Temple's bound for an excited level of H₈⁷⁺ as a piece of the honeycomb lattice

Nuclei 1–8, each of charge 1, are fixed in the xy plane at (0,2), (1,3), (3,1), (3,3), (4,0), (4,2), (6,0) and (7,1), with x in units of 1 and y in units of √3. An electron in ℝ³, at distances r₁, …, r₈ from them, has H = −½Δ − 1/r₁ − … − 1/r₈ in atomic units. We enclose the lowest level E that transforms like z under C₂h, about the centroid, from a trial function's mean ⟨H⟩ and variance σ².

Bounds are rounded outwards (lower ones down, upper ones up), and gaps come from the printed numbers. Each basis's ⟨H⟩ and Eckart's numerator are rounded up, and ρ and Eckart's denominator down.

The point group C₂h makes the sites within {1,8}, {2,7}, {3,6} and {4,5} equivalent. The distances, which the sums use unrounded, are
site | to 1 | to 2 | to 3 | to 4 | to 5 | to 6 | to 7 | to 8 | others' charge/distance, summed
1 | 0 | 2 | 3.46 | 3.46 | 5.29 | 4 | 6.93 | 7.21 | 1.80
2 | 2 | 0 | 4 | 2 | 6 | 3.46 | 7.21 | 6.93 | 1.99
3 | 3.46 | 4 | 0 | 3.46 | 2 | 2 | 3.46 | 4 | 2.37
4 | 3.46 | 2 | 3.46 | 0 | 5.29 | 2 | 6 | 5.29 | 2.12

All trial functions below have E's symmetry. If ρ is at most the next level of that symmetry, then ⟨(H−E)(H−ρ)⟩ ≥ 0, so E ≥ ⟨H⟩ − σ²/(ρ − ⟨H⟩) once ⟨H⟩ < ρ. Birman–Schwinger with N Sturmian shells on each of the 8 sites and a bounded tail certifies these floors under the first three such levels:
N | lowest | second | third | time
2 | −4.07 | −4.05 | −4.01 | 60 ms
4 | −2.31 | −2.08 | −1.95 | 60 ms
6 | −2.10 | −1.73 | −1.56 | 0.1 s
8 | −2.08 | −1.63 | −1.48 | 0.3 s
12 | −2.08 | −1.61 | −1.46 | 5.7 s
13 | −2.075 | −1.605 | −1.456 | 7.4 s
So take ρ = −1.61.

Now give each site Gaussians with exponents 0.012×2.5ʲ, j = 0–16 for p, 0–7 for d and 2–5 for f, and keep their combinations of that symmetry; the interval integrals take 59 s. Temple uses the Ritz vector, and Lehmann's bound is Temple's maximized over the basis, which grows in j or in angular momentum, whichever gives the smaller σ². The split is the percentage of σ² within 0.1 of a site, from 0.1 to 1, and beyond 1 (uncertified).
basis | size | ⟨H⟩ | σ² ≤ | split | Temple | Lehmann | its gap/(−E)
p, j≤4 | 20 | −2.0499 | 0.0380 | <1/31/69 | −2.137 | −2.127 | 3.7%
pd, j≤4 | 60 | −2.0704 | 0.0172 | 1/59/40 | −2.108 | −2.105 | 1.7%
pd, j≤6 | 84 | −2.0721 | 0.00643 | 2/18/80 | −2.087 | −2.084 | 0.57%
pdf, j≤6 | 132 | −2.07409 | 0.00146 | 10/64/26 | −2.0773 | −2.0772 | 0.15%
pdf, j≤8 | 148 | −2.074111 | 0.000463 | 11/15/74 | −2.07511 | −2.07497 | 0.041%
pdf, j≤11 | 160 | −2.074111 | 0.000410 | 2/14/84 | −2.07500 | −2.07481 | 0.034%
pdf, j≤16 | 180 | −2.074111 | 0.000416 | 2/15/83 | −2.07501 | −2.07480 | 0.033%
In the last row Temple's bound is 0.000416/0.464 ≈ 0.00090 under ⟨H⟩, and doesn't beat the Sturmian floor −2.075.

Raising the top exponent from 2.9 to 18 divides σ² by 3.2 and lifts Temple's bound by 0.0022, while the unrounded ⟨H⟩ moves by 2×10⁻⁵.

Leaving out some of the 180 functions moves the two unrounded bounds as follows:
left out | ⟨H⟩ rises by | Lehmann falls by
j>8 | 1.9×10⁻⁷ | 0.00017
exponents up to 0.03 | 3.1×10⁻⁶ | 1.4×10⁻⁵
d | 0.0035 | 0.011
f | 0.0020 | 0.0061
those on {1,8} | 0.00023 | 0.00061
those on {2,7} | 0.00023 | 0.00050
those on {3,6} | 0.025 | 0.011
those on {4,5} | 0.00079 | 0.0042

The second level's floor from N = 2, −4.05, is under E itself and can't serve as ρ. With ρ = −1.73 from N = 6, Temple's last gap would be 0.0012 in place of 0.00090. Lehmann's method with two levels under ρ = −1.46 gives E ≥ −2.07463. Its floor for the second level of this symmetry, with the second Ritz value, puts that level in [−1.60383, −1.60292], which is [0.4702, 0.4718] above E. By Eckart's inequality, at most (⟨H⟩ − E)/(ρ − E) ≤ 0.00052/0.464 ≤ 0.0012 of the last Ritz vector's squared norm lies outside the true state. Altogether −2.07463 ≤ E ≤ −2.074111.